Stark shift of 2,5-dihydrofuran at 30 kV/cm

Treat 2,5-dihydrofuran (SMILES C1=CCOC1) as a rigid rotor with principal axes a, b and c, ignoring nuclear spin. Its calculated dipole (B3LYP/def2-SVPD) is 1.65 D along the a axis. With no angular momentum about the field, a state is a function of the field's direction n = (x, y, z) in the frame (a, b, c). In GHz, with its rounded rotational constants, a coupling of 0.5034 per D·kV/cm and L = −i n×∇ on the unit sphere,

H = 8.002 L_x² + 7.908 L_y² + 4.188 L_z² − 24.9x.

Bound its lowest eigenvalue E, and how well 30 kV/cm orients the dipole. All claims are about this model, not about experiment.

Bounds, including derived ones and any figure marked "at least", are rounded outwards (lower ones down, upper ones up). Gaps and percentages come from the printed bounds.

The field term alone gives E ≥ −24.9. To use the kinetic energy, take Barta's bound E ≥ min Hψ/ψ with ψ = exp(k·n). The linear part of this local energy is (12.096k_x − 24.9)x, when k_y = k_z = 0, and the rest is −8.002(n×k)_x² − 7.908(n×k)_y² − 4.188(n×k)_z². Cancelling the linear part, with k ≈ (2.06, 0, 0), proves E ≥ −33.6, worse than before. The better choice k = (1.05, 0, 0) has

Hψ/ψ ≈ −12.199x − 4.617y² − 8.719z².

Add 8.72(x² + y² + z² − 1), which is zero, and complete the squares:

8.72(x − 0.6995)² + 4.103y² + 0.00143z² − 12.987.

Done in exact fractions, this gives E ≥ −12.99.

From above, k = (1.4, 0, 0) has |⟨n⟩| = coth 2|k| − 1/(2|k|) = 0.650280, with |k| = 1.40000, and energy (0.650280/1.40000)(6.048·1.4² − 24.9·1.4). Hence E ≤ −10.68.

For a convergent ladder, keep the spherical harmonics up to J, and within the rest replace the field term by its minimum, −24.9. That lowers H and leaves only shell J + 1 coupled; higher shells lie above 4.188(J + 2)(J + 3) − 24.9. At J = 0 the coupled levels solve E = −24.9²/[3(−12.80 − E)], the rest of shell 1 lies at −12.71 and −8.99, and the bound is the least of all these.

J | lower | Ritz (upper) | gap/|E| | time
0 | −23 | 0 | 213% | 4 ms
1 | −12.3 | −9.5 | 26% | 5 ms
2 | −10.820 | −10.733 | 0.81% | 5 ms
3 | −10.7918 | −10.7904 | 0.013% | 6 ms
4 | −10.791490 | −10.791479 | 0.00010% | 7 ms
5 | −10.791489 | −10.791488 | 9.3×10⁻⁶% | 8 ms

So the exponentials miss E by 20% from below and 1.0% from above, and the ladder passes them at J = 1 and J = 2. Second-order perturbation theory, −(24.9²/12.096)/3 = −17.09, is too low by at least 6.2. Harmonic libration about the field, with quanta 14.44 and 19.84, gives half their sum less 24.9, or −7.76, too high by at least 3.0.

E is concave in the field, and its slope against the relative field is −24.9⟨cos⟩, for the angle between dipole and field. At 29.7 and 30.3 kV/cm it is at least −10.63058 and −10.95287, against at most −10.79148 midway. So (−10.63058 + 10.79148)/0.01 ≤ 24.9⟨cos⟩ ≤ (−10.79148 + 10.95287)/0.01, and for 2,5-dihydrofuran ⟨cos⟩ lies in [0.6461, 0.6482]. The next eigenvalue of this H, 12.096 above E without a field, lies in [6.846557, 6.846559] by the last row's matrices, which is 17.6380 to 17.6381 above it.

Gaps and ratios use the printed bounds unless stated. Intermediate decimals and uncertified values are each rounded from full precision. The comparisons with E use the table's best bounds, which are tighter than the worked exponentials'.